The ground-state spin of Mn₆Cr₂ as a gyroelongated triangular bipyramid

Sites 1, 2, 3, 5, 6, 8 are Mn²⁺ (s = 5/2); sites 4, 7 are Cr³⁺ (s = 3/2). H = Σ J Sᵢ·Sⱼ over 18 bonds (model values, cm⁻¹):
J = 12 on 2–7
J = 8 on 1–4, 1–7, 3–4, 3–7, 4–5, 4–6, 4–8
J = 6 on 1–2, 2–3, 5–6
J = 2 on 1–3, 1–5, 2–5, 2–6, 3–6, 5–8, 6–8
Without diagonalizing, which total spin from 0 to 18 has the least energy E(S)? M is the total Sᶻ.

Bounds are rounded outwards (lower ones down, upper ones up). Differences and the percentage come from the printed bounds.

Lieb–Mattis fails on the loop 1–2–3–1, with its 3 antiferromagnetic bonds. A best collinear state turns 2, 4, 5, 7 down and frustrates 1–3, 2–5, 2–7, 3–6, 4–5, 6–8, for an energy −455 + 2×125 = −205 and |M| = 2.

S(A) sums the spins on the sites A, and a ⊗ b → c gives the sizes of two spins and of their sum. In a coupled state Sᵢ acts as gᵢS(A) (projection theorem), with g = 1 at first. Joining A to B adds the energy K times the product S(A)·S(B), where K = Σ J gᵢgⱼ over the bonds between them:
  Align S(1,3) to 5: g = 1/2, inner bonds 2×6.25 = 12.5.
  S₅ with S₆, 5/2 ⊗ 5/2 → 1: product (2 − 8.75 − 8.75)/2 = −7.75, K = 6, energy −46.5; g scales by 1/2 and 1/2.
  S₂ with S₇, 5/2 ⊗ 3/2 → 3: product (12 − 8.75 − 3.75)/2 = −0.25, K = 12, energy −3; g scales by (8.75 − 0.25)/12 = 17/24 and 7/24.
  S(1,3) with S(5,6), 5 ⊗ 1 → 6: product (42 − 30 − 2)/2 = 5, K = 2×2×(1/2)×(1/2) = 1, energy 5; g scales by (30 + 5)/42 = 5/6 and 1/6.
  S(1,3,5,6) with S(2,7), 6 ⊗ 3 → 3: product (12 − 42 − 12)/2 = −21, K = 2×6×(5/12)×(17/24) + 2×8×(7/24)×(5/12) + 2×2×(1/12)×(17/24) = 103/18, energy −721/6; g scales by (42 − 21)/12 = 7/4 and −3/4.
  S(1,2,3,5,6,7) with S₈, 3 ⊗ 5/2 → 11/2: product (35.75 − 12 − 8.75)/2 = 7.5, K = 2×2×(7/48) = 7/12, energy 4.375; g scales by (12 + 7.5)/35.75 = 6/11 and 5/11.
  S(1,2,3,5,6,7,8) with S₄, 11/2 ⊗ 3/2 → 4: product (20 − 35.75 − 3.75)/2 = −9.75, K = 2×8×(35/88) + 2×8×(7/88) + 8×(5/11) = 124/11, energy −1209/11.
So min E ≤ 12.5 − 46.5 − 3 + 5 − 721/6 + 4.375 − 1209/11 < −257.70, with S = 4. A matrix-product state certifies E(4) ≤ −264.16. Any sector with a lower bound above that is out.

Split H − 29M into solvable pieces, whose minima add up to a lower bound. M′ is a piece's own M:
  2 S₂·S₇ is least at 5/2 ⊗ 3/2 → 1: 2×(−5.25) = −10.5
  2 S₄·S(1,3,8) is least at 3/2 ⊗ 15/2 → 6: 2×(−12.75) = −25.5
  2 S₄·S(1,3,5,8) is least at 3/2 ⊗ 10 → 17/2: 2×(−16.5) = −33; likewise S₄·S(1,3,6,8)
  2 S₇·S(1,3) − 7M′ is least at 3/2 ⊗ 5 → 7/2: 2×(−9) − 7×(7/2) = −42.5
  2 S(1,2,7)² − 7M′ is least at spin 3/2: 2×3.75 − 7×(3/2) = −3; likewise S(2,3,7)²
  S(1,4,5)² − 7M′ is least at spin 5/2: 8.75 − 7×(5/2) = −8.75; likewise S(3,4,6)²
  S(2,5,6)² − 7M′ is least at spin 5/2: 8.75 − 7×(5/2) = −8.75
  S(4,5,6)² − 5M′ is least at spin 3/2: 3.75 − 5×(3/2) = −3.75
  S(1,2,3,7)² − 8M′ is least at spin 3: 12 − 8×3 = −12
  S(4,5,6,8)² − 10M′ is least at spin 4: 20 − 10×4 = −20
Bonds in several pieces get their full J: 4 + 2 = 6 on 1–2; 4×2 = 8 on 1–4, 4–5, 4–8; 4 + 2×2 = 8 on 1–7; 2×4 + 2×2 = 12 on 2–7; 3×2 = 6 on 5–6 (and bonds equivalent by symmetry). The pieces' fields total 8 + 3×7 = 29 on 1, 2, 3, 7; 10 + 2×7 + 5 = 29 on 4, 5, 6; 10 on 8. The field missing on single spins costs at most 19×(5/2) = 47.5. Subtract the squares' s(s+1) terms, 235. The sum is −10.5 − 25.5 − 2×33 − 42.5 − 2×3 − 2×8.75 − 8.75 − 3.75 − 12 − 20 − 47.5 − 235 = −495, so at M = S, E(S) ≥ −495 + 29S. That reaches −264.16 at S ≈ 7.96, and excludes S ≥ 8.

A moment bound minimizes ⟨H⟩ requiring only ⟨O†O⟩ ≥ 0 for spin polynomials O of a given degree (at degree 3, scalars and vectors on connected sites), and that S² acts as S(S+1) in the moments used. Optimality adds two facts about a sector's lowest state: ⟨[H, Sᵢ·Sⱼ×Sₖ]⟩ = 0, and ⟨[O, [H, O]]⟩ ≥ 0 for O = Σ c Sᵢ·Sⱼ. Certified bounds on E(S) (costs are for S = 4), with a dash where one wasn't run:
S | multiplets | degree 1 (18 moments, <0.1 s) ≥ | degree 2 (244, 0.1 s) ≥ | + optimality (244, 0.2 s) ≥ | + degree 3 (1879, 5 s) ≥ | trial ≤
0 | 1476 | −273.69 | −234.36 | – | – | –
1 | 4240 | −298.99 | −248.78 | – | – | –
2 | 6480 | −311.76 | −259.97 | – | – | −256.72
3 | 7960 | −319.55 | −266.29 | −265.86 | −264.30 | −264.05
4 | 8584 | −322.66 | −266.37 | −265.92 | −264.49 | −264.16
5 | 8401 | −321.21 | −261.48 | −261.13 | −259.91 | −258.21
6 | 7575 | −315.24 | −252.06 | – | – | –
7 | 6340 | −304.82 | −238.13 | – | – | –
The spins not listed are already excluded.

Degree 1 removes none; degree 2 removes S = 0, 1, 2, 5, 6 and 7; optimality removes none; degree 3 removes none. E(4) is enclosed to 0.33 cm⁻¹ (0.12% of 264.16). The bounds don't decide between S = 3 and 4. The trial energy for S = 3 is 0.11 cm⁻¹ above that for 4, and E(3) is enclosed to 0.25. The collinear 2 is ruled out.

Uncertified mean ⟨Sᶻᵢ⟩ at M = S = 4 in the last relaxation (trial state in brackets): 2.03 (2.03) on {1,3}, −1.41 (−1.49) on {2}, −1.19 (−1.19) on {4}, 0.39 (0.46) on {5,6}, −0.65 (−0.68) on {7}, 2.39 (2.39) on {8}. Over all sites they add up to M, apart from rounding.